The 4dπ level of LiHe⁴⁺ at R = 5 bohr

An electron in ℝ³ has H = −½Δ − 3/r_A − 2/r_B in atomic units, with A and B fixed 5 apart. In ξ = (r_A+r_B)/5 and η = (r_B−r_A)/5, 4dπ has axial angular momentum m = 1, one node in ξ and one node in η. We enclose the 4dπ eigenvalue E.

Bounds are rounded outwards (lower ones down, upper ones up). Gaps and percentages come from the printed numbers, unless stated otherwise.

At R = 0 the level is the 4d state of charge 5, at −25/32. 3pπ and 4dπ never cross, so at large R they end at −1/2 (n = 3 on A) and −9/32 (n = 4 on A), 4dπ with parabolic numbers n₁ = 1, n₂ = 1.

With E = −(2/25)p², 2r_Ar_B(H−E) splits into
X = −∂(ξ²−1)∂ + 1/(ξ²−1) + p²(ξ²−1) − 25ξ on ξ > 1 and Y = −∂(1−η²)∂ + 1/(1−η²) + p²(1−η²) − 5η on |η| < 1.
Let α be X's second eigenvalue, and β Y's second. Both grow with p, and they cancel at the p of 4dπ. So any p and λ with α ≥ λ ≥ −β prove E ≥ −(2/25)p², and the reverse inequalities prove the reverse.

For a lower bound take p = 2.87 and λ = −11.4, and put ν = 25/2p = 1250/287 and x = 5.74(ξ−1). Expand in Laguerre functions, f = √x e^(−x/2) Σ cₖLₖ⁽¹⁾(x), whose squared norms go as the binomials C(k+1,1). X is the diagonal 11.48(k+1) − ν(ν−1) − 25, plus D†D with D = x d/dx + x/2 − 963/287, minus 2.87/(x+11.48). D†D is a sum of squares that link neighbouring k. The last term is −1/4 plus more squares, since f²x/(x+11.48) is the minimum of (f−d)² + xd²/11.48 over a second series d with coefficients dₖ. Dropping the squares that reach k ≥ 3 can only lower X + 11.4. It leaves a diagonal tail ≥ 17.4 and this form, exact in the proof and rounded here:
−16.98c₀² − 11.01c₁² + 17.93c₂² + (2.855c₀ + 2c₁)² + 2(1.855c₁ + 3c₂)² + 0.25(c₀ − d₀)² + 0.5(c₁ − d₁)² + 0.75(c₂ − d₂)² + 0.04355(d₀ − d₁)² + 0.1307(d₁ − d₂)².
Gaussian elimination, here and below on the exact form, gives the pivots 0.294 (d₀), −8.79 (c₀), 0.668 (d₁), 3.67 (c₁), 0.852 (d₂), 2.72 (c₂). Each negative one counts an eigenvalue under λ, and with one negative pivot, α ≥ −11.4.

On series Σ (2l+1)uₗPₗ⁽¹⁾(η) of associated Legendre functions, Y − 11.4 has the form Σ C(l+1,2)[(2l+1)(l²+l−16.4)uₗ² + 5(l+2)(uₗ−uₗ₊₁)² + 8.2369(l+2)(l+3)(uₗ−uₗ₊₂)²/(2l+3)]. Dropping the squares that reach l ≥ 6 leaves a tail ≥ 25.6 and this symmetric 5×5 band matrix:
l | diagonal | to l+1 | to l+2 | pivot
1 | −8.431 | −15 | −19.77 | −8.43
2 | −10.40 | −60 | −70.60 | 16.3
3 | 209.7 | −150 | −164.7 | 218
4 | 844.6 | −300 | – | 234
5 | 2709 | – | – | 1541
With one negative pivot, β ≥ 11.4 and E ≥ −(2/25)(2.87)² ≥ −0.659.

For an upper bound keep every square, but set the coefficients with k ≥ 3 or l ≥ 6 to zero, which can only raise α and β. At p = 2.84, λ = −11.6 and ν = 625/142, X + 11.6 gives
−17.26c₀² − 11.80c₁² + 16.38c₂² + (2.901c₀ + 2c₁)² + 2(1.901c₁ + 3c₂)² + 3(0.9014c₂)² + 0.25(c₀ − d₀)² + 0.5(c₁ − d₁)² + 0.75(c₂ − d₂)² + 0.04401(d₀ − d₁)² + 0.1320(d₁ − d₂)² + 0.2641d₂²,
with pivots 0.294 (d₀), −8.81 (c₀), 0.670 (d₁), 3.34 (c₁), 1.12 (d₂), −1.52 (c₂), so α < −11.6. Y − 11.6 gives Σ C(l+1,2)[(2l+1)(l²+l−16.6)uₗ² + 5(l+2)(uₗ−uₗ₊₁)² + 8.0656(l+2)(l+3)(uₗ−uₗ₊₂)²/(2l+3)]:
l | diagonal | to l+1 | to l+2 | pivot
1 | −9.443 | −15 | −19.36 | −9.44
2 | −14.87 | −60 | −69.13 | 8.96
3 | 197.5 | −150 | −161.3 | 142
4 | 1133 | −300 | – | −396
5 | 3718 | – | – | 4872
With 2 negative pivots, β < 11.6 and E < −0.645.

Keeping N Laguerre and L Legendre terms, and tuning p, gives these bounds on E. The spreads are the distances between the two bounds on α, and on β, at the true p.
N | L | α spread | β spread | lower | upper | gap/(−E) | time
0 | 0 | – | – | −1.23 | none | – | 10 ms
3 | 3 | 0.08 | 2 | −0.706 | −0.641 | 10% | 10 ms
3 | 5 | 0.08 | 0.1 | −0.6543 | −0.6489 | 0.83% | 10 ms
4 | 7 | 2×10⁻⁵ | 0.0005 | −0.649950 | −0.649936 | 0.0022% | 10 ms
4 | 9 | 2×10⁻⁵ | 6×10⁻⁷ | −0.64993771 | −0.64993730 | 6.3×10⁻⁵% | 10 ms
5 | 9 | 2×10⁻⁷ | 6×10⁻⁷ | −0.649937477 | −0.649937457 | 3.1×10⁻⁶% | 10 ms
The first row, with no squares, solves 8p + 12.5/p − 156.25/p² = 24.25. With long cuts but one whole group of squares omitted, the bound is −0.844 without p²(1−η²) (30% too low), −0.830 without 5(1−η) (28% too low), −0.772 without D†D (19% too low) and −0.6515 without the differences of the dₖ (0.24% too low).

Uncertified, the eigenfunctions of X and Y for 4dπ have ⟨ξ⟩ = 1.767, ⟨ξ²⟩ = 3.546, ⟨η⟩ = −0.227 and ⟨η²⟩ = 0.333. So ⟨1/r_A⟩ = (2/5)(1.767 − 0.227)/(3.546 − 0.333) = 0.192, ⟨1/r_B⟩ = (2/5)(1.767 + 0.227)/(3.546 − 0.333) = 0.248. Their unrounded values give ⟨−½Δ⟩ = 0.422 and, by the virial theorem, dE/dR = 0.046.

Changing the number of ξ nodes from 1, cuts that reach a gap of 0.01% before rounding give:
level | ξ, η nodes | p | N | L | E
3dπ | 0, 1 | 3.7 | 3 | 8 | [−1.1084, −1.1083]
4dπ | 1, 1 | 2.9 | 4 | 7 | [−0.64995, −0.64993]
5dπ | 2, 1 | 2.3 | 5 | 6 | [−0.42919, −0.42914]
6dπ | 3, 1 | 2.0 | 6 | 6 | [−0.30480, −0.30478]
7dπ | 4, 1 | 1.7 | 9 | 6 | [−0.22774, −0.22772]
Written as −25/(2(n−δ)²), their midpoints have the quantum defects δ ≈ −0.358, −0.385, −0.397, −0.404 and −0.409.